A donor in a parabolic dot and a magnetic field

The confinement has ω_x = 1, ω_y = 1 and ω_z = 1, and B = 3 lies along z. In effective atomic units and without spin, H = ½(p + A)² + ½x² + ½y² + ½z² − 1/r, with A = (−1.5y, 1.5x, 0). Enclose E, the lowest level with L_z = m = −1 and even parity under z → −z, in the 3D continuum.

Bounds, including intermediate ones, are rounded outwards (lower ones down, upper ones up), and each ε up to which W ≥ 0 is proved is rounded down. Gaps and percentages come from the printed numbers.

In this sector H = H₀ − 1/r with H₀ = ½p² + 1.625ρ² + ½z² − 1.5, where ρ² = x² + y². Its transverse frequency is 1.803. Its spectrum in the sector starts at E₀ = 2·1.803 + 0.5·1 − 1.5 ≈ 2.606.

Dropping the harmonic terms leaves the Coulomb level n = 2, so E ≥ −1/8 − 1.5. By the diamagnetic inequality, 0.245(p + A)² − 1/r ≥ −0.5/0.49. The rest of H is at least 1.6851, so E ≥ 0.6646. The tangent 1.625ρ² ≥ 1.7455 − 0.46875/ρ² turns |m| = 1 into 0.25 and n into 1.25, so dropping the well in z, E ≥ −0.0745. Giving 0.115p² to the attraction puts its level n = 2 at −0.125/0.23. Then H₀ − 0.115p² starts at 4.1056·√0.77 − 1.5 ≥ 2.1026. Together, E ≥ 1.5591. From above, the trial function r e^(−λr) with nℓ = 2p has ⟨H⟩ = 0.5λ² − 0.5λ − 1.5 + 10.5/λ², and λ = 2.3 gives E ≤ 1.9799.

To prove E ≥ ε, show that H − ε has no negative eigenvalue. For a share t of the kinetic energy, write H − ε = [t(p² + λ²)/2 − 1/r] + W. The bracket is diagonal in the Sturmians, which are Coulomb functions with the common exponent λ and ⟨1/r⟩ = 1. Its entries are tλn − 1, with n = radial nodes + ℓ + 1, so only the first few are negative. If W ≥ 0, then W ≥ WP(PWP)⁻¹PW for any projector P (Aronszajn), and with P on a few Sturmians that leaves a finite matrix. For one function φ, with w = ⟨s, Wφ⟩ on each Sturmian s, the determinant changes sign, so that one negative eigenvalue is lifted, if ⟨φ, Wφ⟩ + Σw²/(tλn − 1) < 0. Sturmians left out of a table have w = 0.

Take t = 0.189, λ = 2.5 and ε = 1.606. Then H₀ − 0.0945p² starts at 4.10555·√0.811 − 1.5 ≥ 2.1972. That is at least ε + tλ²/2 = 2.196625, so W ≥ 0. For the single Sturmian φ with nℓ = 2p,
  Wφ = [4.055/r − 6.231 + 1.625ρ² + ½z²]φ.
The table has each operator's element between s and φ at λ = 1. By scaling, w is their sum with the weights −6.231/2.5 = −2.4924, 1.625/2.5³ = 0.104 and 0.5/2.5³ = 0.032, plus 4.055 for s = φ.
s (nℓ) | overlap | ρ² | z² | w | tλn − 1 | w²/(tλn − 1)
2p | 2 | 12 | 3 | 0.4142 | −0.055 | −3.119
3p | −1 | −18 | −9/2 | 0.4764 | 0.4175 | 0.5436
4p | 0 | 18√10/5 | 9√10/10 | 1.275 | 0.89 | 1.827
4f | 0 | −8√15/5 | 8√15/5 | −0.4462 | 0.89 | 0.2237
5p | 0 | −6√5/5 | −3√5/10 | −0.3005 | 1.3625 | 0.06628
5f | 0 | 2√30/5 | −2√30/5 | 0.1577 | 1.3625 | 0.01825
The last column and ⟨φ, Wφ⟩ = 0.4142 add up to −0.026 < 0. That lifts the bracket's only negative entry, so E ≥ 1.606.

Now P takes all Sturmians with n ≤ N. The upper bound is Rayleigh–Ritz's in the same shells, with its own λ, and both are checked in interval arithmetic.
N | functions | λ | t | lower | upper | gap/binding | seconds, given λ
2 | 1 | 2.7 | 0.172 | 1.608 | 1.98 | 0.38 | 0.02
3 | 2 | 3.5 | 0.1204 | 1.613 | 1.77 | 0.16 | 0.02
4 | 4 | 2.9 | 0.1557 | 1.6174 | 1.655 | 0.038 | 0.02
6 | 9 | 2.9 | 0.1555 | 1.61857 | 1.6220 | 0.0035 | 0.02
8 | 16 | 4 | 0.09761 | 1.619100 | 1.61936 | 2.6e-4 | 0.02
11 | 30 | 4 | 0.09761 | 1.6191560 | 1.6191682 | 1.2e-5 | 0.03
15 | 56 | 6 | 0.049 | 1.61916590 | 1.61916601 | 1.1e-7 | 0.02
With E₀ ≈ 2.605551275, the binding energy obeys 0.98638526 ≤ E₀ − E ≤ 0.98638538, and relative gaps use its lower end. The earlier lower bounds fall short of the best upper one by 329% (free atom), 96.8% (diamagnetic inequality), 172% (tangent), 6.1% (shared kinetic energy) and 1.3% (one-function projection).

Keeping only the lowest angular momenta, at N = 11 and the same λ, with t searched afresh:
max ℓ | its weight in ψ at N = 15 (uncertified) | lower | upper
1 | 0.98026 | 1.6178 | 1.673
3 | 0.01931 | 1.61914 | 1.6215
5 | 4.2e-4 | 1.6191560 | 1.619243
7 | 9.2e-6 | 1.6191560 | 1.6191703

At N = 11 and λ = 4, a small t leaves more Sturmians with tλn < 1, and a large t makes W ≥ 0 fail sooner:
t | 1/(tλ) | W ≥ 0 is proved up to ε = | lower
0.01 | 25.0 | 2.5049 | none found
0.02 | 12.5 | 2.4042 | none found
0.05 | 5.00 | 2.1015 | 1.61905
0.09761 | 2.56 | 1.619156 | 1.6191560
0.19 | 1.32 | 0.6749 | 0.674

The best Ritz function's moments (uncertified), with the first trial's in brackets, are ⟨1/r⟩ ≈ 1.03 (1.15), ⟨ρ²⟩ ≈ 0.997 (1.13) and ⟨z²⟩ ≈ 0.394 (0.284).

Other levels, bounded the same way:
sector | level | lower | upper | level − E ≥ | ≤
m = 0, even in z | 1 | 0.74155 | 0.74156 | −0.87762 | −0.87760
m = 0, odd in z | 1 | 2.42347 | 2.42351 | 0.80430 | 0.80435
m = −1, odd in z | 1 | 2.88501 | 2.88505 | 1.26584 | 1.26589

The sector's lowest level of H + gρ² is concave in g, and its slope is the mean ⟨ρ²⟩. So the chords between lower bounds at ±g and E ≤ 1.61916601 enclose that mean.
g | lower at g | lower at −g | mean ≥ | ≤
0.5 | 2.08673461 | 1.07872682 | 0.93 | 1.09
0.05 | 1.66867526 | 1.56894797 | 0.990 | 1.005
0.005 | 1.62414821 | 1.61417651 | 0.9964 | 0.9979
The magnetic moment is −dE/dB = 0.5 − 0.75⟨ρ²⟩, so it lies between −0.2485 and −0.2473.